Overlapping pair projectors on a graph of eight sites and nine bonds

Each site has d states, and Pᵢⱼ projects two sites on the pair state (i,j) = Σₖ|kk⟩/√d. Enclose the lowest eigenvalue E₀ of
  (a) H = −3P₁₂ − 2P₁₃ − 3P₂₄ − 4P₃₄ − 4P₄₅ − 2P₄₆ − 2P₅₇ − 3P₆₇ − 4P₆₈, with d = 3
  (b) H = −4P₁₂ − 4P₁₃ − 3P₂₄ − 3P₃₄ − 3P₄₅ − 4P₄₆ − 2P₅₇ − 2P₆₇ − 4P₆₈, with d = 5
  (c) H = −3P₁₂ − P₁₃ − 4P₂₄ − 3P₃₄ − 4P₄₅ − P₄₆ − 3P₅₇ − 4P₆₇ − P₆₈, with d = 3

Bounds, including intermediate ones, are rounded outwards (lower ones down, upper ones up). Percentages come from the rounded numbers as printed.

(a) Giving each term its own lowest eigenvalue, E₀ ≥ −27. Two projectors that share a site obey PP′P = P/d², so their ranges overlap by 1/d. Divide each bond's coupling into weights w for its two ends. Around one site, Σ wP is then at most the top eigenvalue of the Gram matrix with diagonal w and other entries √(ww′)/d. That matrix is diagonal plus rank one, so a number λ, no less than any w, is at least that eigenvalue if Σ w/(dλ − (d − 1)w) ≤ 1. Split −H into the left sides of
  3P₁₂ + 2P₁₃ ≤ 3.46, as 3/4.38 + 2/6.38 ≤ 0.9985
  3P₂₄ + 4P₃₄ + (5/2)P₄₅ + P₄₆ ≤ 5.64, as 3/10.92 + 4/8.92 + 2.5/11.92 + 1/14.92 ≤ 1.0000
  (3/2)P₄₅ + 2P₅₇ ≤ 2.38, as 1.5/4.14 + 2/3.14 ≤ 0.9993
  P₄₆ + 3P₆₇ + 4P₆₈ ≤ 4.96, as 1/12.88 + 3/8.88 + 4/6.88 ≤ 0.9969
So E₀ ≥ −16.44.

For an upper bound, take 2a + b + c with a = (1,2)(3,4)(5,7)(6,8), b = (1,3)(2,4)(5,7)(6,8), c = (1,2)(3,7)(4,5)(6,8). Two such products, drawn together, form loops, and overlap by d^(loops − pairs). Pᵢⱼ multiplies that by 1 if i and j are an odd number of steps apart on a loop, by 1/d if an even number, and by 1/d² if on different loops. So
  ⟨a|H|a⟩ = −(13 + 14/9) = −131/9
  ⟨a|b⟩ = 1/3, ⟨a|H|b⟩ = −(1/3)(18 + 9/9) = −19/3
  ⟨a|c⟩ = 1/3, ⟨a|H|c⟩ = −(1/3)(17 + 10/9) = −163/27
  ⟨b|H|b⟩ = −(11 + 16/9) = −115/9
  ⟨b|c⟩ = 1/9, ⟨b|H|c⟩ = −(1/9)(22 + 5/9) = −203/81
  ⟨c|H|c⟩ = −(11 + 16/9) = −115/9
and ⟨H⟩ = [4·(−131/9) + 4·(−19/3) + 4·(−163/27) − 115/9 + 2·(−203/81) − 115/9]/[4 + 4·(1/3) + 4·(1/3) + 1 + 2·(1/9) + 1] = −140/9 ≤ −15.5555.

Hence −16.44 ≤ E₀ ≤ −15.5555, a gap of 7.0% of the trial energy's depth below the spectrum's mean (at −3). Numerically (uncertified) E₀ ≈ −16.0281, so the upper bound has 53% of the slack.

(b) Term by term, E₀ ≥ −29. Split −H into the left sides of
  4P₁₂ + 4P₁₃ ≤ 4.8, as 4/8 + 4/8 = 1
  3P₂₄ + 3P₃₄ + (3/2)P₄₅ + (3/2)P₄₆ ≤ 3.94, as 3/7.7 + 3/7.7 + 1.5/13.7 + 1.5/13.7 ≤ 0.9982
  (3/2)P₄₅ + 2P₅₇ ≤ 2.18, as 1.5/4.9 + 2/2.9 ≤ 0.9958
  (5/2)P₄₆ + 2P₆₇ + 4P₆₈ ≤ 4.43, as 2.5/12.15 + 2/14.15 + 4/6.15 ≤ 0.9976
So E₀ ≥ −15.35.

For an upper bound, take a + b with a = (1,2)(3,4)(5,7)(6,8), b = (1,3)(2,4)(5,7)(6,8). So
  ⟨a|H|a⟩ = −(13 + 16/25) = −341/25
  ⟨a|b⟩ = 1/5, ⟨a|H|b⟩ = −(1/5)(20 + 9/25) = −509/125
  ⟨b|H|b⟩ = −(13 + 16/25) = −341/25
and ⟨H⟩ = [−341/25 + 2·(−509/125) − 341/25]/[1 + 2·(1/5) + 1] = −14.76.

Hence −15.35 ≤ E₀ ≤ −14.76, a gap of 4.3% of the trial energy's depth below the spectrum's mean (at −29/25).

(c) Term by term, E₀ ≥ −24. Split −H into the left sides of
  (3/2)P₁₂ + P₁₃ ≤ 1.73, as 1.5/2.19 + 1/3.19 ≤ 0.9985
  (3/2)P₁₂ + P₂₄ ≤ 1.73, as 1.5/2.19 + 1/3.19 ≤ 0.9985
  3P₂₄ + 3P₃₄ + 4P₄₅ + (1/2)P₄₆ ≤ 5.74, as 3/11.22 + 3/11.22 + 4/9.22 + 0.5/16.22 ≤ 0.9995
  (1/2)P₄₆ + P₆₇ + P₆₈ ≤ 1.46, as 0.5/3.38 + 1/2.38 + 1/2.38 ≤ 0.9883
  3P₅₇ + 3P₆₇ ≤ 4, as 3/6 + 3/6 = 1
So E₀ ≥ −14.66.

For an upper bound, take 2a + b + c with a = (1,2)(3,8)(4,5)(6,7), b = (1,2)(3,4)(5,8)(6,7), c = (1,2)(3,4)(5,7)(6,8). So
  ⟨a|H|a⟩ = −(11 + 13/9) = −112/9
  ⟨a|b⟩ = 1/3, ⟨a|H|b⟩ = −(1/3)(14 + 10/9) = −136/27
  ⟨a|c⟩ = 1/9, ⟨a|H|c⟩ = −(1/9)(19 + 5/9) = −176/81
  ⟨b|H|b⟩ = −(10 + 14/9) = −104/9
  ⟨b|c⟩ = 1/3, ⟨b|H|c⟩ = −(1/3)(14 + 10/9) = −136/27
  ⟨c|H|c⟩ = −(10 + 14/9) = −104/9
and ⟨H⟩ = [4·(−112/9) + 4·(−136/27) + 4·(−176/81) − 104/9 + 2·(−136/27) − 104/9]/[4 + 4·(1/3) + 4·(1/9) + 1 + 2·(1/3) + 1] = −2264/171 ≤ −13.2397.

Hence −14.66 ≤ E₀ ≤ −13.2397, a gap of 13% of the trial energy's depth below the spectrum's mean (at −8/3). Numerically E₀ ≈ −14.0547, so the upper bound has 57% of the slack.